Glauber dynamics of the hard-core gas on the ruby lattice 3.4.6.4

Every site of the ruby lattice 3.4.6.4 (each site has 2 hexagon bonds and 2 triangle bonds) has a particle (●) or none (○). A configuration's weight has a factor 0 per bond with both ends occupied and 1/3 per particle. At rate 1 each site is redrawn given the rest. Bound the generator's least nonzero decay rate Δ, for all large periodic systems whose sides are multiples of 6 cells.

All bounds and ranges are rounded outwards (lower limits down, upper ones up). The percentage width comes from the printed bounds.

Dobrushin's bound. A one-site difference between two coupled copies heals at rate 1. It spreads to a neighbour no faster than its influence, the total variation by which it changes that neighbour's law. So Δ ≥ 1 − Σ influence. Throughout, outside neighbours are treated as independent, even if shared or adjacent, which only adds cases. A site's law, as one neighbour (the partner) changes, with one row for each value of its odds:
other neighbours | odds ●:○ without the partner | P(●) if the partner is ●, ○ | influence
hexagon bond:
hexagon ●, triangle ●● | 0:1 | 0, 0 | 0
hexagon ○, triangle ○○ | 1:3 | 0, 1/4 | 1/4
triangle bond:
hexagon ●●, triangle ● | 0:1 | 0, 0 | 0
hexagon ○○, triangle ○ | 1:3 | 0, 1/4 | 1/4
Here 1 − (2·1/4 + 2·1/4) is 0, so it fails.

Pairs. Minus the generator is a sum H of projectors hₓ = 1 − (conditional average over site x), which commute unless adjacent, so H² ≥ H + Σ{h,h′} over bonds. Also {h,h′} ≥ −c(h + h′), with c the two sites' maximal correlation given the rest. The largest distinct values:
bond | their odds without each other | joint weights | c²
hexagon | 1:3, 1:3 | [[0,1], [1,3]] | 1²/(1·4·1·4) = 1/16
triangle | 1:3, 1:3 | [[0,1], [1,3]] | 1²/(1·4·1·4) = 1/16
So the largest c on each bond equals the largest influence, and this gains nothing on Dobrushin.

Clusters. A semidefinite program shares the products in H² among the bonds and the connected sets of k sites, so that each set's Σb{h,h′} + Σah is ≥ 0 for every boundary. Then Δ ≥ 1 − Σa, summed over the sets that contain a site.
k | shapes | boundary cases | Δ ≥ (each a constant) | Δ ≥ (each a depends on the neighbours) | unknowns in the latter | seconds
2 | 2 | 4 | none | none | 2 | 0.01
3 | 3 | 19 | 0.309 | 0.309 | 14 | 0.03
4 | 7 | 74 | 0.358 | 0.358 | 48 | 0.1
5 | 14 | 344 | 0.398 | 0.398 | 169 | 0.6
Without the positive products of non-neighbours, k = 5 gives 0.289.

Upper bound. Δ ≤ ⟨H²⟩/⟨H⟩ for any test function. Take Σεₓuₓ, with u = 1, 0 on ●, ○ and ε having phases in multiples of π/3 whose differences have mean cosine −1 on hexagon bonds and −1/2 on triangle bonds (averaging over the pattern's symmetric images gives every such bond that mean). With dₓ = hₓuₓ, the ratio is 1 + 2Σ_bonds Re(ε*ε′)⟨dd′⟩/Σ_sites |ε|²⟨d²⟩. Each average lies between its extremes over all boundary conditions of a surrounding patch:
patch | ⟨d²⟩ | ⟨dd′⟩ hexagon | ⟨dd′⟩ triangle | Δ ≤
8 sites (0.01 s) | 0.075 to 0.188 | 0.01 to 0.0376 | 0.0121 to 0.0376 | 0.830
10 sites (0.02 s) | 0.075 to 0.169 | 0.01 to 0.0376 | 0.0121 to 0.0338 | 0.811
14 sites (0.04 s) | 0.075 to 0.112 | 0.01 to 0.0274 | 0.0121 to 0.0257 | 0.714
20 sites (0.7 s) | 0.086 to 0.112 | 0.01 to 0.0156 | 0.0129 to 0.0199 | 0.707
Per cell, the last is 1 + (−12·0.01 − 6·0.0129)/(6·0.112). So 0.398 ≤ Δ ≤ 0.707, a width of 44% of the upper bound.